Slowest relaxation of a stirred mixture of 3 species

N particles react by
A + B ⇌ A + C, k = 4 forward, 2 back
2B ⇌ B + C, k = 4 forward, 2 back
B + C ⇌ 2C, k = 2 forward, 1 back
at rates k·nn′/N, or k·n(n − 1)/N for like reactants. Bound the master equation's least nonzero decay rate Δ, over all compositions, as N → ∞.

All bounds are rounded outwards (lower ones down, upper ones up). The percentage width comes from the printed bounds.

Write dp/dt = −Hp/N. Detailed balance holds at A:B:C = 2:1:2, so H is similar to a sum of positive terms hᵢⱼ, one for each pair of particles. It conserves n(B) + n(C). Two particles: H = [[4,−2], [−4,2]] on AB,AC; H = [[8,−2,0], [−8,4,−2], [0,−2,2]] on BB,BC,CC; and H = 0 on any other pair. So a pair term has norm at most 10.606.

Upper bounds. The fractions obey a′ = 0, b′ = −4ab + 2ac − 4b² + c², c′ = 4ab − 2ac + 4b² − c². Near an equilibrium, linear observables are eigenfunctions up to an error of order 1/√N, so each nonzero eigenvalue x of the linearized dynamics is at least Δ. Among the species present, its matrix is minus the Jacobian. For absent species it is instead minus the rate matrix of one such particle in that background, which counts as lost when a reaction leaves two of them. A search for equilibria with low x gave these examples. By composition A:B:C,
1:0:0 has [[0,0,0], [0,4,−2], [0,−4,2]], x²(x − 6) = 0, so Δ ≤ 6.
0:1:2 has [[0,0,0], [0,8,−4], [0,−8,4]]/3, x²(x − 4) = 0, so Δ ≤ 4.
1:3:6 has [[0,0,0], [0,14,−7], [0,−14,7]]/5, x²(5x − 21) = 0, so Δ ≤ 21/5.
2:1:2 has [[0,0,0], [0,16,−8], [0,−16,8]]/5, x²(5x − 24) = 0, so Δ ≤ 24/5.
1:1:2 has [[0,0,0], [0,6,−3], [0,−6,3]]/2, x²(2x − 9) = 0, so Δ ≤ 9/2.

Lower bounds. H² sums products of pair terms that coincide (≥ 0), share one particle (T) or are disjoint (R ≥ 0). If T + tR ≥ κH for n particles and some fixed t, averaging over the n-subsets of N particles gives T + tR(n − 3)/(N − 3) ≥ κH(N − 2)/(n − 2). For large N the left side is at most H², so Δ ≥ κ/(n − 2). For n = 3, κ is the least generalized eigenvalue away from the zero mode. On the classes of connected states on which H acts:
AAB,AAC: H = [[8,−4], [−8,4]], T = [[48,−24], [−48,24]], κ = 6
ABB,ABC,ACC: H = [[16,−4,0], [−16,10,−6], [0,−6,6]], T = [[192,−68,20], [−272,128,−60], [80,−60,40]], 3κ² − 56κ + 190 = 0, κ = (28 − √214)/3
BBB,BBC,BCC,CCC: H = [[24,−4,0,0], [−24,16,−6,0], [0,−12,10,−6], [0,0,−4,6]], T = [[432,−112,20,0], [−672,272,−96,24], [240,−192,116,−60], [0,32,−40,36]], κ³ − 34κ² + 304κ − 688 = 0, κ = 3.477
So Δ ≥ 3.47.
For n = 4, t = 1, κ is the least generalized eigenvalue away from the zero mode. On the classes of connected states on which H acts:
AAAB,AAAC: H = [[12,−6], [−12,6]], T + R = [[144,−72], [−144,72]], κ = 12
AABB,AABC,AACC: H = [[24,−6,0], [−24,16,−10], [0,−10,10]], T + R = [[544,−192,56], [−768,392,−200], [224,−200,144]], 15κ² − 556κ + 4112 = 0, κ = 10.21
ABBB,ABBC,ABCC,ACCC: H = [[36,−6,0,0], [−36,26,−10,0], [0,−20,18,−12], [0,0,−8,12]], T + R = [[1200,−312,56,0], [−1872,880,−356,108], [672,−712,492,−288], [0,144,−192,180]], 15κ³ − 1067κ² + 21490κ − 115080 = 0, κ = 8.545
BBBB,BBBC,BBCC,BCCC,CCCC: H = [[48,−6,0,0,0], [−48,36,−10,0,0], [0,−30,26,−12,0], [0,0,−16,18,−12], [0,0,0,−6,12]], T + R = [[2112,−432,56,0,0], [−3456,1536,−512,108,0], [1344,−1536,936,−420,120], [0,432,−560,456,−288], [0,0,80,−144,168]], 5κ⁴ − 551κ³ + 19812κ² − 266960κ + 1084352 = 0, κ = 7.151
So Δ ≥ 3.57.

Lower bounds on Δ as n grows. Knabe's version uses only the n-particle gap ε and the pair term's norm, and the other columns are κ/(n − 2):
n | largest matrix | gap ε of H ≥ | Knabe (ε − 10.606)/(n − 2) | t = 0 | t = 1 | t = 100 | seconds
3 | 4 | 7.18 | none | 3.47 | 3.47 | 3.47 | 0.02
4 | 5 | 11.09 | 0.242 | 3.47 | 3.57 | 3.979 | 0.03
5 | 6 | 15.05 | 1.48 | 3.47 | 3.64 | 3.989 | 0.04
7 | 8 | 23.02 | 2.4828 | 3.47 | 3.73 | 3.9949 | 0.05
10 | 11 | 35.01 | 3.0505 | 3.48 | 3.80 | 3.9971 | 0.07
15 | 16 | 55 | 3.41 | 3.48 | 3.86 | 3.9983 | 0.1
25 | 26 | 95 | 3.66 | 3.48 | 3.921 | 3.99908 | 0.2

So 3.99908 ≤ Δ ≤ 4, a width of 0.023% of the upper bound. A worst state (uncertified) at n = 25, t = 100 has mean composition ≈0:35:65%, against 0:33:67% for the best equilibrium above.